Proving the ground-state spin of a seven-site cluster with 13 bonds as a site energy varies

The seven sites have one orbital each, and the 13 bonds are 1–2–…–7, 1–7, 2–4, 2–6, 2–7, 3–6, 3–7 and 4–7. The Hamiltonian is H = −t Σ hᵢⱼ + Σ εᵢnᵢ + U Σ nᵢ↑nᵢ↓, where hᵢⱼ = Σσ (c†ᵢσ cⱼσ + h.c.) hops along a bond. Here t = 1 and U = 4, so energies are in units of t. The site energy εᵢ is 3 on site 1, and 0 elsewhere.

Let H(λ) be this Hamiltonian with the energy of sites 4 and 6 lowered by λ. E(S) is the finite model's lowest energy with eight electrons and total spin S. Which spin is lowest at each point of 2 ≤ λ ≤ 5?

Lower bounds are rounded down, intervals where the spin is proved are rounded inwards, and those that contain a crossing outwards. Percentages come from the printed intervals.

Values on a grid prove nothing in between, but each E is a minimum of functions linear in λ, and so is concave. It therefore lies above the chord through any two lower bounds, between their points, and below the straight line ⟨H(λ)⟩ of any one trial state, whose slope is that state's occupation of the shifted sites, with a minus sign. The lower bounds below come from verified Cholesky factorizations (the numbers of multiplets are 490 for S = 0 and 588 for S = 1; 1.3 s in all), and the lines from the lowest state at each point, rounded upwards.

λ | E(0) ≥ | line above E(0) | E(1) ≥ | line above E(1) | other spins ≥
2 | −4.7986 | 1.3869 − 3.0926λ | −4.8866 | 1.3373 − 3.1118λ | −3.7623
3 | −7.9682 | 1.7744 − 3.2475λ | −8.0799 | 1.739 − 3.2729λ | −7.1285
3.6 | −10.0082 | 3.0792 − 3.6353λ | −10.0711 | 2.0375 − 3.3634λ | −9.2315
3.83 | −10.8482 | 3.2031 − 3.6687λ | −10.8485 | 2.1611 − 3.3967λ | −10.0505
4 | −11.4739 | 3.2915 − 3.6913λ | −11.4280 | 2.2553 − 3.4208λ | −10.6599
5 | −15.2201 | 3.7458 − 3.7931λ | −15.0797 | 4.1901 − 3.8539λ | −14.3054

The lines above E(0) from λ = 4 and 5 meet at λ ≈ 4.46267, at a height of −13.1816. The nearest rival chord, under E(1), is at −13.1175 there and clears both ends too, so S = 0 on that whole interval. Between λ = 3.6 and 3.83, the chord under E(0) minus the line 2.0375 − 3.3634λ above E(1) goes from 0.06254 to −0.003878, which gives S = 1 from 3.6 up to 3.816. Between λ = 4 and 3.83, the chord under E(1) minus the line 3.2915 − 3.6913λ above E(0) goes from 0.0457 to −0.002321, which gives S = 0 from 4 down to 3.839. The points were chosen one at a time, each near the middle of a long stretch that was still open. Using every interval's chords and the lines from its two ends, they decide this much:

point added | proved | share of the range left open
2 and 5 | S = 1 on (2, 2.24); S = 0 on (4.65, 5) | 80%
4 | S = 1 on (2, 2.38); S = 0 on (3.9, 5) | 51%
3 | S = 1 on (2, 3.47); S = 0 on (3.87, 5) | 13%
3.6 | S = 1 on (2, 3.81); S = 0 on (3.85, 5) | 1.3%
3.83 | S = 1 on (2, 3.8302); S = 0 on (3.8319, 5) | 0.057%

The triplet and the singlet cross somewhere in 3.8302 ≤ λ ≤ 3.8319. At λ = 3.83 their lines' slopes are −3.3967 and −3.6687, so raising λ favours the singlet.